Mean-field theory and entanglement in the XYZ model on a triangle with a tail

Each site has a spin ½ with Pauli matrices X, Y, Z, and a string is a product of these. Is the lowest energy of a product of single-site states also a lower bound on the lowest eigenvalue E₀?
  (a) H = −2X₁X₂ − 4X₁X₃ − 4X₂X₃ − 2X₃X₄ − 2Y₁Y₂ − 2Y₁Y₃ − 2Y₂Y₃ − 2Y₃Y₄ + 2Z₁Z₂ + 3Z₁Z₃ + 3Z₂Z₃ + 2Z₃Z₄
  (b) H = −X₁X₂ − X₁X₃ − X₂X₃ − X₃X₄ − 2Y₁Y₂ − 2Y₁Y₃ − 2Y₂Y₃ − 2Y₃Y₄ + Z₁Z₂ + Z₁Z₃ + Z₂Z₃ + 2Z₃Z₄

Bounds are rounded outwards (lower ones down, upper ones up). Percentages come from the rounded numbers as printed.

(a) Such a product, with Bloch vectors (xᵢ, yᵢ, zᵢ), has the energy E = −2x₁x₂ − 4x₁x₃ − 4x₂x₃ − 2x₃x₄ − 2y₁y₂ − 2y₁y₃ − 2y₂y₃ − 2y₃y₄ + 2z₁z₂ + 3z₁z₃ + 3z₂z₃ + 2z₃z₄. Each vector has length at most 1, so with one Lagrange multiplier for each site,
  L = 6(x₁² + y₁² + z₁²) + 6(x₂² + y₂² + z₂²) + 10(x₃² + y₃² + z₃²) + 2(x₄² + y₄² + z₄²) ≤ 24,
and completing the squares gives
  2E + L = 2(−x₃ + x₄)² + 2(−y₃ + y₄)² + 2(z₃ + z₄)² + 2(−x₁ − x₂ + 2x₃)² + 4(x₁ − x₂)² + (2/3)(3y₁ − y₂ − y₃)² + (4/3)(2y₂ − y₃)² + 6y₃² + (1/6)(6z₁ + 2z₂ + 3z₃)² + (1/12)(8z₂ + 3z₃)² + (23/4)z₃².
So every product of single-site states, and every mixture of them, has E ≥ −12.

Now allow entanglement, and start from the uniform mixture with X₁X₃ = X₂X₃ = X₃X₄ = 1. With c = cos θ and s = sin θ, U = exp(iθG/2) has U†PU = cP + i·sPG if P anticommutes with G. Apply U in turn for
  G = Z₁Y₃X₄, c₁ = 4/5, s₁ = −3/5
  G = X₁Y₂Z₃, c₂ = 15/17, s₂ = −8/17
  G = X₁Y₃Z₄, c₃ = 24/25, s₃ = −7/25
Only products of the fixed strings have nonzero means in the starting state, so ⟨X₁X₂⟩ = ⟨X₃X₄⟩ = c₁c₂ = 12/17, ⟨X₁X₃⟩ = c₂c₃ = 72/85, ⟨X₂X₃⟩ = c₁c₃ = 96/125, ⟨Y₁Y₂⟩ = s₁s₂c₃ = 576/2125, ⟨Y₁Y₃⟩ = −s₁c₃ = 72/125, ⟨Y₂Y₃⟩ = −s₂ = 8/17, ⟨Y₃Y₄⟩ = −c₁s₃ = 28/125, ⟨Z₁Z₂⟩ = 0, ⟨Z₁Z₃⟩ = s₁c₂ = −9/17, ⟨Z₂Z₃⟩ = c₁s₂c₃ = −768/2125, ⟨Z₃Z₄⟩ = c₂s₃ = −21/85. This gives ⟨H⟩ = −2·(12/17) − 4·(72/85) − 4·(96/125) − 2·(12/17) − 2·(576/2125) − 2·(72/125) − 2·(8/17) − 2·(28/125) + 3·(−9/17) + 3·(−768/2125) + 2·(−21/85) ≤ −15.5336. That is 29% deeper than the bound on products. So mean-field theory gives no lower bound, and every ground state is entangled.

On any set of mutually anticommuting strings P, Σ⟨P⟩² ≤ 1, because the operator Σ⟨P⟩P has the mean Σ⟨P⟩² and squares to that same number. These inequalities can be added with weights. The weighted sets
  4 × {X₂X₃, Y₁Y₂, Z₁Z₃}
  3 × {X₁X₂, Y₁Y₃, Z₂Z₃}
  3 × {X₂X₃, Y₁Y₃, Z₁Z₂}
  3 × {X₃X₄, Y₂Y₃, Z₁Z₃}
  3 × {X₁X₃, Y₂Y₃, Z₃Z₄}
  4 × {X₁X₃, Y₃Y₄, Z₂Z₃}
add up to 3⟨X₁X₂⟩² + 7⟨X₁X₃⟩² + 7⟨X₂X₃⟩² + 3⟨X₃X₄⟩² + 4⟨Y₁Y₂⟩² + 6⟨Y₁Y₃⟩² + 6⟨Y₂Y₃⟩² + 4⟨Y₃Y₄⟩² + 3⟨Z₁Z₂⟩² + 7⟨Z₁Z₃⟩² + 7⟨Z₂Z₃⟩² + 3⟨Z₃Z₄⟩² ≤ 20. By Cauchy–Schwarz, with each squared coupling divided by its coefficient in that sum,
  ⟨H⟩² ≤ 20·(4/3 + 16/7 + 16/7 + 4/3 + 4/4 + 4/6 + 4/6 + 4/4 + 4/3 + 9/7 + 9/7 + 4/3) = 6640/21,
so all states have ⟨H⟩ ≥ −17.7818.

Hence −17.7818 ≤ E₀ ≤ −15.5336, a gap of 14% of the trial energy's depth below the spectrum's mean (at 0). Numerically (uncertified) E₀ ≈ −17.0724, so the upper bound has 68% of the slack.

(b) Here E = −x₁x₂ − x₁x₃ − x₂x₃ − x₃x₄ − 2y₁y₂ − 2y₁y₃ − 2y₂y₃ − 2y₃y₄ + z₁z₂ + z₁z₃ + z₂z₃ + 2z₃z₄. With
  L = 4(x₁² + y₁² + z₁²) + 4(x₂² + y₂² + z₂²) + 6(x₃² + y₃² + z₃²) + 2(x₄² + y₄² + z₄²) ≤ 16,
we have
  2E + L = 2(−y₃ + y₄)² + 2(z₃ + z₄)² + (1/2)(−x₃ + 2x₄)² + (2y₁ − y₂ − y₃)² + 3(y₂ − y₃)² + (1/4)(4x₁ − x₂ − x₃)² + (5/12)(3x₂ − x₃)² + (29/6)x₃² + (1/4)(4z₁ + z₂ + z₃)² + (3/20)(5z₂ + z₃)² + (18/5)z₃².
So every product of single-site states has E ≥ −8.

Now allow entanglement, and start from the uniform mixture with Y₁Y₂ = Y₁Y₃ = Y₃Y₄ = 1. Apply U in turn for
  G = Y₁Z₃X₄, c₁ = 4/5, s₁ = 3/5
  G = Z₂X₃Y₄, c₂ = 24/25, s₂ = 7/25
  G = Z₁X₃Y₄, c₃ = 24/25, s₃ = 7/25
  G = X₁Z₂Y₃, c₄ = 24/25, s₄ = 7/25
Then ⟨X₁X₂⟩ = s₂s₃c₄ + c₁c₃s₄ = 4536/15625, ⟨X₁X₃⟩ = c₁s₃c₄ + s₂c₃s₄ = 4536/15625, ⟨X₂X₃⟩ = c₁s₂ = 28/125, ⟨X₃X₄⟩ = s₁c₂c₃c₄ = 41472/78125, ⟨Y₁Y₂⟩ = ⟨Y₃Y₄⟩ = c₂c₃ = 576/625, ⟨Y₁Y₃⟩ = c₁c₂c₄ = 2304/3125, ⟨Y₂Y₃⟩ = c₁c₃c₄ − s₂s₃s₄ = 11177/15625, ⟨Z₁Z₂⟩ = −c₁c₂s₄ = −672/3125, ⟨Z₁Z₃⟩ = −c₂s₃ = −168/625, ⟨Z₂Z₃⟩ = −s₂c₃c₄ + c₁s₃s₄ = −3052/15625, ⟨Z₃Z₄⟩ = −s₁c₄ = −72/125. This gives ⟨H⟩ = −4536/15625 − 4536/15625 − 28/125 − 41472/78125 − 2·(576/625) − 2·(2304/3125) − 2·(11177/15625) − 2·(576/625) − 672/3125 − 168/625 − 3052/15625 + 2·(−72/125) ≤ −9.7582. That is 22% deeper than the bound on products, so the ground state is entangled.

The weighted sets
  3 × {X₂X₃, Y₁Y₂, Z₁Z₃}
  2 × {X₁X₂, Y₁Y₃, Z₂Z₃}
  2 × {X₂X₃, Y₁Y₃, Z₁Z₂}
  1 × {X₃X₄, Y₁Y₃, Z₂Z₃}
  1 × {X₃X₄, Y₂Y₃, Z₁Z₃}
  4 × {X₁X₃, Y₂Y₃, Z₃Z₄}
  2 × {X₁X₃, Y₃Y₄, Z₂Z₃}
  1 × {X₂X₃, Y₃Y₄, Z₁Z₃}
add up to 2⟨X₁X₂⟩² + 6⟨X₁X₃⟩² + 6⟨X₂X₃⟩² + 2⟨X₃X₄⟩² + 3⟨Y₁Y₂⟩² + 5⟨Y₁Y₃⟩² + 5⟨Y₂Y₃⟩² + 3⟨Y₃Y₄⟩² + 2⟨Z₁Z₂⟩² + 5⟨Z₁Z₃⟩² + 5⟨Z₂Z₃⟩² + 4⟨Z₃Z₄⟩² ≤ 16. By Cauchy–Schwarz,
  ⟨H⟩² ≤ 16·(1/2 + 1/6 + 1/6 + 1/2 + 4/3 + 4/5 + 4/5 + 4/3 + 1/2 + 1/5 + 1/5 + 4/4) = 120,
so all states have ⟨H⟩ ≥ −2√30 ≥ −10.9545.

Hence −10.9545 ≤ E₀ ≤ −9.7582, a gap of 12% of the trial energy's depth below the spectrum's mean (at 0). Numerically E₀ ≈ −10.8170, so the upper bound has 89% of the slack.